Temple and Schur bounds for Cu₄Fe as a fan of 3 triangles

Sites 1, 2, 3, 4 are Cu²⁺ (s = 1/2); site 5 is Fe³⁺ (s = 5/2). H = Σ J Sᵢ·Sⱼ over 7 bonds (model values, cm⁻¹):
J = 44 on 3–5
J = 40 on 1–5, 2–3, 2–5, 4–5
J = −20 on 1–2, 3–4
Bound E(S), the lowest energy of total spin S, and find the ground state's spin.

Bounds are rounded outwards (lower ones down, upper ones up), and the terms of Schur's sum are rounded up. Errors and differences come from the printed numbers.

With S(…) summing spins, H is H₀ = 40 S₂·S₃ − 20 S₁·S(2,3) + 40 S(1,2,3,4)·S₅ plus V = 20 S₁·S₃ − 20 S₃·S₄ + 4 S₃·S₅. If S(2,3), S(1,2,3) and S(1,2,3,4) have spins a, b and c, H₀ has Kambe's levels ε = 30 a(a+1) − 10 b(b+1) − 20 c(c+1) + 20 S(S+1) − 197.5. Piece by piece,
  4 S₃·S(1,5) ≥ −4×(1/2)×(3 + 1) = −8
  16 S₁·S₃ ≥ −16×(1/2)×(1/2 + 1) = −12
  −20 S₃·S₄ ≥ −20×(1/2)×(1/2) = −5
Pairs in several pieces get their full J: 16 + 4 = 20 on 1–3. So V ≥ −8 − 12 − 5 = −25.

By Weyl, a sector's nth level is at least its nth ε − 25; ρ is this bound for n = 2. Its first Kambe state has ⟨H⟩ = η ≥ E, where each bond of V adds J × projection factors × the dot product of the groups it joins. V's squared elements w to other states follow from 6j symbols, and only nonzero ones are listed. Temple gives E ≥ η − Σw/(ρ − η) if η < ρ. The Schur complement gives E ≥ L if L < ρ and Σ w/(ε − 25 − L) ≤ η − L.

S = 3/2, 4 multiplets: (a, b, c) = (1, 3/2, 2) at ε = −220, (0, 1/2, 1) at −170, (1, 3/2, 1) at −140, (1, 1/2, 1) at −110.
  η = −220 + 20×(1/2)×(1/2) − 20×(1/3)×(3/4) + 4×(1/4)×(−11/2) = −225.5, and ρ = −195.
  To (0, 1/2, 1) at −170: w = 4²×21/32 = 10.5
  To (1, 3/2, 1) at −140: w = 4²×7/64 = 1.75
  To (1, 1/2, 1) at −110: w = 4²×7/32 = 3.5
  Temple: E ≥ −225.5 − 15.75/30.5 ≥ −226.017.
  Schur: L = −225.907 works, as 10.5/30.907 + 1.75/60.907 + 3.5/90.907 ≤ 0.33973 + 0.02874 + 0.03851 = 0.40698 ≤ 0.407.

S = 1/2, 1 multiplet: (a, b, c) = (1, 3/2, 2) at ε = −280.
  η = −280 + 20×(1/2)×(1/2) − 20×(1/3)×(3/4) + 4×(1/4)×(−7) = −287, which is E.

Diagonalization certifies −225.7315 ≤ E(3/2) ≤ −225.7314. Errors from that upper end, relative to η − E ≈ −225.5 + 225.7314 = 0.2314, with Schur and Ritz keeping the lowest Kambe states exactly:
  Weyl: ≥ −245 (8327%)
  Temple: ≥ −226.017 (123%)
  1 state: ≥ −225.907 (76%), ≤ −225.5 (100%)
  2 states: ≥ −225.7391 (3.3%), ≤ −225.688 (19%)
  3 states: ≥ −225.7345 (1.3%), ≤ −225.693 (17%)
Second-order perturbation theory, −225.5 − 10.5/50 − 1.75/80 − 3.5/110 ≈ −225.764, is too low by 14% of η − E.

For other spins Weyl gives E(5/2) ≥ −145 from (1, 3/2, 2), E(7/2) ≥ −5 from (1, 3/2, 2), E(9/2) ≥ 175 from (1, 3/2, 2). So S = 1/2 is lowest, by between −225.7315 + 287 = 61.2685 and −225.7314 + 287 = 61.2686 cm⁻¹.